Where Temple's bound loses for ¹A₁, ³A₁ and ³E in LiH₄⁵⁺ (centred tetrahedron, R = 1.5 bohr)

Two electrons move in the continuum around fixed nuclei: Li, H(2), H(3) and H(4) form a regular tetrahedron, at a distance R from H(1) at its centre, where R = 1.5. In atomic units Ĥ = h₁ + h₂ + 1/r₁₂, with h = −∇²/2 − 1/r_H(1) − 3/r_Li − 1/r_H(2) − 1/r_H(3) − 1/r_H(4). Energies omit the nuclear repulsion, 3·1/1.5 + 3/1.5 + 3·1/2.4495 + 3·3/2.4495 ≈ 8.899. The point group is C3v, with H(1) at (0, 0, 0.43), Li at (0, 0, −1.07) and H(2) at (1.41, 0, 0.93) and the others placed by symmetry. In each of the sectors ¹A₁ (totally symmetric), ³A₁ and ³E (transforming like x), the levels are E₀ ≤ E₁ ≤ …, with each multiplet counted once. How is a trial function's residual spread over kinetic energy, and what does weighting it gain?

Bounds are rounded outwards (lower ones and ρ down, upper ones up), and gaps and percentages come from the printed numbers. Gaps, w and w·m are rounded up, and shares of ‖r‖² down.

Certified lower bounds on the levels of h include −6.417 (1a₁), −4.088 (2a₁), −3.140 (1e), −2.685 (3a₁), −2.515 (4a₁), −2.498 (2e) and −2.065 (3e). Their sums bound the levels of Ĥ, as the repulsion is positive. Bazley's projection, 1/r₁₂ ≥ (Q r₁₂ Q)⁻¹ with Q spanned by the pairs of 34 orbitals, restores part of it:

sector | some low configurations without repulsion | Bazley's E₀ ≥ | Bazley's E₁ ≥
¹A₁ | (1a₁)² −12.834, 1a₁ 2a₁ −10.505, 1a₁ 3a₁ −9.102 | −11.298 | −9.816
³A₁ | 1a₁ 2a₁ −10.505, 1a₁ 3a₁ −9.102, 1a₁ 4a₁ −8.932 | −9.906 | −8.570
³E | 1a₁ 1e −9.557, 1a₁ 2e −8.915, 1a₁ 3e −8.482 | −9.012 | −8.329

For a normalized ψ of K symmetrized correlated Gaussians, λ = ⟨Ĥ⟩ is an upper bound and r = (Ĥ − λ)ψ is the residual. If λ < ρ ≤ E₁, then (Ĥ − E₀)(Ĥ − ρ) ≥ 0, which gives Temple's E₀ ≥ λ − ‖r‖²/(ρ − λ). Even with half its kinetic energy, h is certified to stay above −12.9. So with T the electrons' kinetic energy and any s > 0, Ĥ + c ≥ (T + s)/2 for c = 25.8 + s/2. Dividing the product by Ĥ + c discounts the residual's short wavelengths, and gives the weighted bound E₀ ≥ λ − μ(ρ + c)/(ρ − λ) for a certified μ ≥ 2⟨r|(T + s)⁻¹|r⟩. Both norms are rounded up far enough to cover the rounding of λ.

Both norms come from m(t) = ⟨r|exp(−tT)|r⟩, in which kinetic energies above about 1/t are damped: ‖r‖² = m(0), and μ must be at least 2∫exp(−st)m(t)dt over t > 0. That integrand is convex, so trapezoids overestimate it, and any μ ≥ Σ w·m will do. The weight w is exp(−st) times the lengths of the intervals beside t, with 2/s for the unbounded one. Each sector's first table has m for several bases, and that sum for the largest, all rounded up. Its second compares some smaller bases' gaps with their error, estimated by the height δ of their λ above the best one.

¹A₁ has ρ = −9.816, s = 5 and c = 28.3:

t | m, K = 8 | m, K = 32 | m, K = 128 | w | w·m
0 | 13.8 | 3.01 | 0.437 | 1.00×10⁻⁶ | 4.37×10⁻⁷
1×10⁻⁶ | not computed | not computed | 0.0404 | 5.00×10⁻⁶ | 2.02×10⁻⁷
5×10⁻⁶ | not computed | not computed | 0.0161 | 1.90×10⁻⁵ | 3.06×10⁻⁷
2×10⁻⁵ | not computed | 0.517 | 0.00733 | 9.50×10⁻⁵ | 6.97×10⁻⁷
0.0001 | 6.08 | 0.191 | 0.00214 | 0.000480 | 1.03×10⁻⁶
0.0005 | 2.39 | 0.0719 | 0.000592 | 0.00190 | 1.13×10⁻⁶
0.002 | 0.906 | 0.0235 | 0.000189 | 0.00941 | 1.78×10⁻⁶
0.01 | 0.234 | 0.00532 | 4.91×10⁻⁵ | 0.0457 | 2.25×10⁻⁶
0.05 | 0.0443 | 0.00101 | 9.67×10⁻⁶ | 0.148 | 1.44×10⁻⁶
0.2 | 0.00836 | 0.000166 | 1.32×10⁻⁶ | 0.203 | 2.68×10⁻⁷

The sum is at most 9.54×10⁻⁶. With μ = 9.56×10⁻⁶ and λ = −11.158343 the gap is 9.56×10⁻⁶·18.484/1.342343 ≤ 0.000132, against Temple's 0.437/1.342343 ≤ 0.326. So E₀ ∈ [−11.158475, −11.158343].

K | λ | δ | ‖r‖² | μ | Temple gap/δ | weighted gap/δ
1 | −10.352 | 0.806 | 39.1 | 1.34 | 91 | 57
2 | −10.932 | 0.226 | 35.3 | 0.415 | 140 | 30
4 | −11.088 | 0.0703 | 23.2 | 0.128 | 259 | 26
8 | −11.139 | 0.0193 | 13.8 | 0.0364 | 540 | 26
16 | −11.1552 | 0.00314 | 7.61 | 0.00726 | 1810 | 32

³A₁ has ρ = −8.57, s = 5 and c = 28.3:

t | m, K = 8 | m, K = 32 | m, K = 128 | w | w·m
0 | 11.9 | 3.58 | 0.413 | 5.00×10⁻⁶ | 2.07×10⁻⁶
5×10⁻⁶ | not computed | not computed | 0.0306 | 2.00×10⁻⁵ | 6.12×10⁻⁷
2×10⁻⁵ | not computed | 1.25 | 0.0129 | 9.50×10⁻⁵ | 1.23×10⁻⁶
0.0001 | not computed | 0.418 | 0.00338 | 0.000480 | 1.63×10⁻⁶
0.0005 | 2.84 | 0.155 | 0.00101 | 0.00190 | 1.92×10⁻⁶
0.002 | 0.946 | 0.0496 | 0.000348 | 0.00941 | 3.28×10⁻⁶
0.01 | 0.357 | 0.0115 | 9.99×10⁻⁵ | 0.0457 | 4.57×10⁻⁶
0.05 | 0.0698 | 0.00216 | 2.10×10⁻⁵ | 0.148 | 3.11×10⁻⁶
0.2 | 0.0124 | 0.000378 | 2.76×10⁻⁶ | 0.203 | 5.61×10⁻⁷

The sum is at most 1.90×10⁻⁵. With μ = 1.90×10⁻⁵ and λ = −9.896977 the gap is 1.90×10⁻⁵·19.73/1.326977 ≤ 0.000283, against Temple's 0.413/1.326977 ≤ 0.312. So E₀ ∈ [−9.897260, −9.896977].

K | λ | δ | ‖r‖² | μ | Temple gap/δ | weighted gap/δ
1 | −9.131 | 0.766 | 25.5 | 1.14 | 59 | 52
2 | −9.680 | 0.217 | 24.6 | 0.365 | 102 | 30
4 | −9.821 | 0.0760 | 17.4 | 0.117 | 183 | 24
8 | −9.870 | 0.0270 | 11.9 | 0.0496 | 339 | 28

³E has ρ = −8.329, s = 5 and c = 28.3:

t | m, K = 8 | m, K = 32 | m, K = 128 | w | w·m
0 | 8.63 | 2.82 | 0.613 | 5.00×10⁻⁶ | 3.07×10⁻⁶
5×10⁻⁶ | not computed | not computed | 0.0584 | 2.00×10⁻⁵ | 1.17×10⁻⁶
2×10⁻⁵ | not computed | not computed | 0.0271 | 9.50×10⁻⁵ | 2.58×10⁻⁶
0.0001 | not computed | 0.277 | 0.00836 | 0.000480 | 4.02×10⁻⁶
0.0005 | 1.35 | 0.117 | 0.00275 | 0.00190 | 5.23×10⁻⁶
0.002 | 0.601 | 0.0449 | 0.00107 | 0.00941 | 1.01×10⁻⁵
0.01 | 0.295 | 0.0137 | 0.000338 | 0.0457 | 1.55×10⁻⁵
0.05 | 0.0809 | 0.00315 | 7.19×10⁻⁵ | 0.148 | 1.07×10⁻⁵
0.2 | 0.0172 | 0.000582 | 9.90×10⁻⁶ | 0.203 | 2.01×10⁻⁶

The sum is at most 5.44×10⁻⁵. With μ = 5.44×10⁻⁵ and λ = −9.00350 the gap is 5.44×10⁻⁵·19.971/0.67450 ≤ 0.00162, against Temple's 0.613/0.67450 ≤ 0.909. So E₀ ∈ [−9.00512, −9.00350].

K | λ | δ | ‖r‖² | μ | Temple gap/δ | weighted gap/δ
2 | −8.785 | 0.219 | 23.4 | 0.350 | 234 | 70
4 | −8.927 | 0.0765 | 16.8 | 0.109 | 367 | 48
8 | −8.974 | 0.0295 | 8.63 | 0.0416 | 454 | 44

At most 2.72 m(t) of ‖r‖² can lie at kinetic energies T < 1/t, so the rest lies higher. That share is shown for the largest basis, using a lower bound on its ‖r‖². The table also gives the factors by which the error and the two norms fall as K grows, and the enclosure's width relative to the ionization energy (the ion's ground energy, from a separate trial function, less this level's upper bound: −6.417 + 11.158 = 4.741 for ¹A₁, −6.417 + 9.896 = 3.479 for ³A₁, −6.417 + 9.003 = 2.586 for ³E).

sector | share of ‖r‖² | K | δ falls by | μ by | ‖r‖² by | width | seconds for the largest basis
¹A₁ | 1 − 2.72·0.0404/0.436 ≥ 74% at T > 1000000 | 4 → 16 | 22 | 18 | 3.0 | 0.0028% | 89
³A₁ | 1 − 2.72·0.0306/0.412 ≥ 79% at T > 200000 | 2 → 8 | 8.0 | 7.4 | 2.1 | 0.0081% | 87
³E | 1 − 2.72·0.0584/0.611 ≥ 74% at T > 200000 | 2 → 8 | 7.4 | 8.4 | 2.7 | 0.063% | 88